Concavity in a coupling for the Bose–Hubbard model on a triangle

The bonds ⟨ij⟩ are 1–2, 1–3, 2–3. N bosons have H = −Σ t(bᵢ†bⱼ + bⱼ†bᵢ) + Σ U nᵢ(nᵢ − 1)/2. Bound the lowest eigenvalue E(U) over the whole range given, and at its midpoint the ground-state mean O of dH/dU, which is Σ nᵢ(nᵢ − 1)/2.
  (a) N = 4; t = 1; −5 ≤ U ≤ 1
  (b) N = 4; t = 1; 6 ≤ U ≤ 10
  (c) N = 4; t = 3; 0 ≤ U ≤ 4
  (d) N = 4; t = 1; 0 ≤ U ≤ 2

Bounds are rounded outwards (lower ones down, upper ones up). Percentages come from the rounded numbers as printed.

(a) Use the symmetric wavefunction ψ of the N positions, labelled by the sites' occupations. A hop from a site with n bosons then carries a factor n. No off-diagonal element is positive, so by Perron–Frobenius some ground state is nonnegative and has every symmetry. Up to the site permutations (1 2 3) and (1 2), the amplitudes (with their weights) are ψ₁ on 400 (3), ψ₂ on 310 (24), ψ₃ on 220 (18), ψ₄ on 211 (36). The weight w counts the configurations that share an amplitude, times N!/Π nᵢ!. H is symmetric for the squared norm Σ wψ², and ⟨H⟩ = Σ wψ(Hψ)/Σ wψ². On the amplitudes, H acts as
  (Hψ)₁ = 6Uψ₁ − 8ψ₂
  (Hψ)₂ = −ψ₁ + (−1 + 3U)ψ₂ − 3ψ₃ − 3ψ₄
  (Hψ)₃ = −4ψ₂ + 2Uψ₃ − 4ψ₄
  (Hψ)₄ = −2ψ₂ − 2ψ₃ + (−4 + U)ψ₄

For any positive ψ, the lowest level is a weighted average of the entry-by-entry ratios Hψ/ψ, as the overlap of ψ with that nonnegative ground state shows. So the least ratio is a lower bound (Barta). Barta's bound at the two ends:
  at U = −5, ψ = (52, 4, 1, 1) gives Hψ = (−1592, −122, −30, −19) and E ≥ −398/13 ≥ −30.62
  at U = 1, ψ = (27, 40, 46, 54) gives Hψ = (−158, −247, −284, −334) and E ≥ −167/27 ≥ −6.19
A minimum of linear functions is concave, so in between E lies above the chord through these bounds: E ≥ −10.265 + 4.071U, with its left end kept and its slope rounded down.

The trial state (13, 3, 2, 1) gives
  E ≤ [−936 − 1800 − 576 − 504 + (3042 + 648 + 144 + 36)U]/(507 + 216 + 72 + 36) = (−3816 + 3870U)/831,
so −18.407 ≤ E(−2) ≤ −13.9. The midpoint's ground state is a trial state at both ends, so E(midpoint ± s) ≤ E(midpoint) ± sO. Thus (−6.19 + 13.9)/3 ≤ O ≤ (−13.9 + 30.62)/3, or 2.570 ≤ O ≤ 5.574. Numerically (uncertified) E(−2) ≈ −13.953 and O ≈ 4.571, so the range is 66% of |O|.

(b) Now
  (Hψ)₁ = 6Uψ₁ − 8ψ₂
  (Hψ)₂ = −ψ₁ + (−1 + 3U)ψ₂ − 3ψ₃ − 3ψ₄
  (Hψ)₃ = −4ψ₂ + 2Uψ₃ − 4ψ₄
  (Hψ)₄ = −2ψ₂ − 2ψ₃ + (−4 + U)ψ₄

Barta's bound at the two ends:
  at U = 6, ψ = (3, 13, 21, 47) gives Hψ = (4, 14, 12, 26) and E ≥ 26/47 ≥ 0.55
  at U = 10, ψ = (2, 8, 15, 48) gives Hψ = (56, 41, 76, 242) and E ≥ 121/24 ≥ 5.04
The chord gives E ≥ −6.185 + 1.1225U.

The trial state (1, 3, 5, 14) gives
  E ≤ [−72 − 4392 − 6120 − 36288 + (18 + 648 + 900 + 7056)U]/(3 + 216 + 450 + 7056) = (−46872 + 8622U)/7725,
so 2.795 ≤ E(8) ≤ 2.87. The ends then give (5.04 − 2.87)/2 ≤ O ≤ (2.87 − 0.55)/2, or 1.085 ≤ O ≤ 1.160. Numerically E(8) ≈ 2.856 and O ≈ 1.113, so the range is 6.7% of |O|.

(c) Now
  (Hψ)₁ = 6Uψ₁ − 24ψ₂
  (Hψ)₂ = −3ψ₁ + (−3 + 3U)ψ₂ − 9ψ₃ − 9ψ₄
  (Hψ)₃ = −12ψ₂ + 2Uψ₃ − 12ψ₄
  (Hψ)₄ = −6ψ₂ − 6ψ₃ + (−12 + U)ψ₄

Barta's bound at the two ends:
  at U = 0, ψ = (1, 1, 1, 1) gives Hψ = (−24, −24, −24, −24) and E ≥ −24
  at U = 4, ψ = (15, 25, 30, 37) gives Hψ = (−240, −423, −504, −626) and E ≥ −16.92
The chord gives E ≥ −24 + 1.77U.

The trial state (6, 8, 9, 10) gives
  E ≤ [−3456 − 40896 − 34992 − 79920 + (648 + 4608 + 2916 + 3600)U]/(108 + 1536 + 1458 + 3600) = (−159264 + 11772U)/6702,
so −20.460 ≤ E(2) ≤ −20.25. The ends then give (−16.92 + 20.25)/2 ≤ O ≤ (−20.25 + 24)/2, or 1.665 ≤ O ≤ 1.875. Numerically E(2) ≈ −20.252 and O ≈ 1.766, so the range is 12% of |O|.

(d) Now
  (Hψ)₁ = 6Uψ₁ − 8ψ₂
  (Hψ)₂ = −ψ₁ + (−1 + 3U)ψ₂ − 3ψ₃ − 3ψ₄
  (Hψ)₃ = −4ψ₂ + 2Uψ₃ − 4ψ₄
  (Hψ)₄ = −2ψ₂ − 2ψ₃ + (−4 + U)ψ₄

Barta's bound at the two ends:
  at U = 0, ψ = (1, 1, 1, 1) gives Hψ = (−8, −8, −8, −8) and E ≥ −8
  at U = 2, ψ = (16, 32, 41, 56) gives Hψ = (−64, −147, −188, −258) and E ≥ −129/28 ≥ −4.61
The chord gives E ≥ −8 + 1.695U.

The trial state (7, 11, 13, 15) gives
  E ≤ [−1848 − 26928 − 24336 − 58320 + (882 + 8712 + 6084 + 8100)U]/(147 + 2904 + 3042 + 8100) = (−111432 + 23778U)/14193,
so −6.305 ≤ E(1) ≤ −6.17. The ends then give (−4.61 + 6.17) ≤ O ≤ (−6.17 + 8), or 1.560 ≤ O ≤ 1.830. Numerically E(1) ≈ −6.177 and O ≈ 1.680, so the range is 16% of |O|.